Exactly solvable pieces for the spin-1 Heisenberg model on a bond-depleted ruby lattice, J = (1, 1)

Spins 1 sit on an infinite ruby lattice with 1/4 of its bonds removed. Its 2D cell has six sites (A1 to A3, B1 to B3), and B1(1,−1) is B1 shifted by (1,−1) cells. Each cell's nine bonds form two symmetry classes:
class 1, J₁ = 1: A1–A2, A1–A3, A2–A3 (making triangles)
class 2, J₂ = 1: A1–B1, A1–B2, A2–B1(1,−1), A2–B3, A3–B2(1,0), A3–B3(0,1) (making hexagons)
H = Σ J Sᵢ·Sⱼ counts each bond once, with ħ = 1. Bound the ground-state energy per site, e.

Decimal bounds are rounded outwards (lower ones down, upper ones up). Gaps and percentages come from the printed numbers.

Let cₖ be the mean of ⟨S·S⟩ over class k. The classes have 1/2 and 1 bonds per site, so e = (1/2)c₁ + c₂. An operator inequality on a small piece, averaged over its symmetry copies, constrains c₁ and c₂ in any state. Minimizing e under such constraints gives a lower bound. A piece's sites are numbered as listed, and a sum of spins shares its letter with its quantum number.

Single bonds allow −2 ≤ c₁, c₂ ≤ 1, so e ≥ −3, with the optimum c = (−2, −2).

Stars.
(a) On the three-arm star {A1, A2, B1, B2}, K = S₂+S₃+S₄ and T = S₁+K give S₁·K = (1/2)T(T+1) − (1/2)K(K+1) − 1, with minimum −4 at (K, T) = (3, 2) (next −3 at (2, 1), then −2 at (1, 0)). Its bonds 1–2 (class 1) and 1–3, 1–4 (class 2) give c₁ + 2c₂ ≥ −4, which the last optimum's −6 violates.
By (a), e = (1/2)(c₁ + 2c₂) ≥ −2, now at c = (−1, −3/2).

Simplices.
(b) On the triangle {A1, A2, A3}, T = S₁+S₂+S₃ gives S₁·S₂ + S₁·S₃ + S₂·S₃ = (1/2)T(T+1) − 3, with minimum −3 at T = 0 (next −2 at 1, then 0 at 2). Its three bonds of class 1 give 3c₁ ≥ −3, which the last optimum's −3 just meets.
They gain nothing, as c = (−1, −3/2) still satisfies the one inequality kept for these pieces.

Pieces with weighted inner bonds.
(c) On the 5-site piece {A1, B1, B2, A2, A3}, K = S₄+S₅, L = S₂+S₃+K and T = S₁+L give 2S₁·L + S₄·S₅ = T(T+1) − L(L+1) + (1/2)K(K+1) − 4, with minimum −9 at (K, L, T) = (1, 3, 2) and (2, 4, 3) (next −8 at (0, 2, 1)). Its bonds 1–4, 1–5, 4–5 (class 1) and 1–2, 1–3 (class 2), counted with their weights, give 5c₁ + 4c₂ ≥ −9, which the last optimum's −11 violates.
The new optimum also rests on a piece of an earlier kind.
(d) On the two-arm star {A1, B1, B2}, K = S₂+S₃ and T = S₁+K give S₁·K = (1/2)T(T+1) − (1/2)K(K+1) − 1, with minimum −3 at (K, T) = (2, 1) (next −2 at (1, 0), then −1 at (1, 1) and (2, 2)). Its two bonds of class 2 give 2c₂ ≥ −3, which the last optimum's −3 just meets.
By (d) and (c), e = (3/10)(2c₂) + (1/10)(5c₁ + 4c₂) ≥ −9/10 − 9/10 = −9/5, now at c = (−3/5, −3/2).

Trial states give upper bounds.
Point the spins in a plane, with A1 at 0°, A2 at 120°, A3 at 240°, B1 at 180°, B2 at 180°, B3 at 300°, and turn them by 240° and 120° per cell along the two axes. Then c₁ = cos 120° and c₂ = cos 180°, so e ≤ −5/4 = −1.25.
Put A2, B1 and B2 down and A1, A3 and B3 up, reversing with each step along the second axis. Then 2 of 3 and 6 of 6 bonds are antiparallel, so c = (−1/3, −1) and e ≤ −7/6 < −1.1666.
On each antiparallel bond, with i up and j down, now apply exp(−2iθ SˣᵢSʸⱼ), and write s = sin θ, u = cos θ. These gates commute, and a partner of spin S shortens a site's mean spin by u^(2S). Summing 2S over a site's partners gives m = 6 (A1, A3), 8 (A2) and 4 (B1, B2, B3). With g = uᵐ⁻¹, a gated bond's ⟨S·S⟩ is multiplied by gᵢgⱼ + s(gᵢ + gⱼ), and any other's by u^(2S) for each partner that its ends don't share:
  c₁ = (1/3)u⁸ − (2/3)u¹² − (2/3)su⁵ − (2/3)su⁷
  c₂ = −(2/3)u⁸ − (1/3)u¹⁰ − su³ − (2/3)su⁵ − (1/3)su⁷
At s = 0.2, c ≈ (−0.4747, −1.2043) and e ≤ −1.4416.

Each row keeps the pieces above it, except in the last column. Gaps run from the exact fractions above to the −1.4416 of the gated state, relative to its magnitude.
pieces added | inequalities kept for these pieces (the strongest for each left side) | e ≥ | gap | e ≥ from these and single bonds
single bonds | 4 | −3.0000 | 108% | −3.0000
stars | 5 | −2.0000 | 39% | −2.0000
simplices | 1 | −2.0000 | 39% | −2.5000
pieces with weighted inner bonds | 10 | −1.8000 | 25% | −2.1000
The last column also rests on:
  for simplices, e = c₂ + (1/6)(3c₁) ≥ −2 − 1/2 = −5/2
  for pieces with weighted inner bonds, e = (3/5)c₂ + (1/10)(5c₁ + 4c₂) ≥ −6/5 − 9/10 = −21/10
Of the inequalities kept in all rows together, twelve aren't printed above, as no bound in the table needs them.

So −1.8000 ≤ e ≤ −1.4416. The gated state leaves slack 0.5914 in (d) and 1.8093 in (c). Multiplied by 3/10 and 1/10, that is 50% and 50% of the gap of 0.3584. With e ≤ −1.4416, the inequalities above force −1.000 ≤ c₁ ≤ 0.117; −1.500 ≤ c₂ ≤ −0.941.

Varying J₂ alone needs no new inequality. The bound is then a broken line:
J₂ | optimal c | e ≥
0 to 2/5 | (−1, −1) | −1/2 − J₂
2/5 to 2 | (−3/5, −3/2) | −3/10 − (3/2)J₂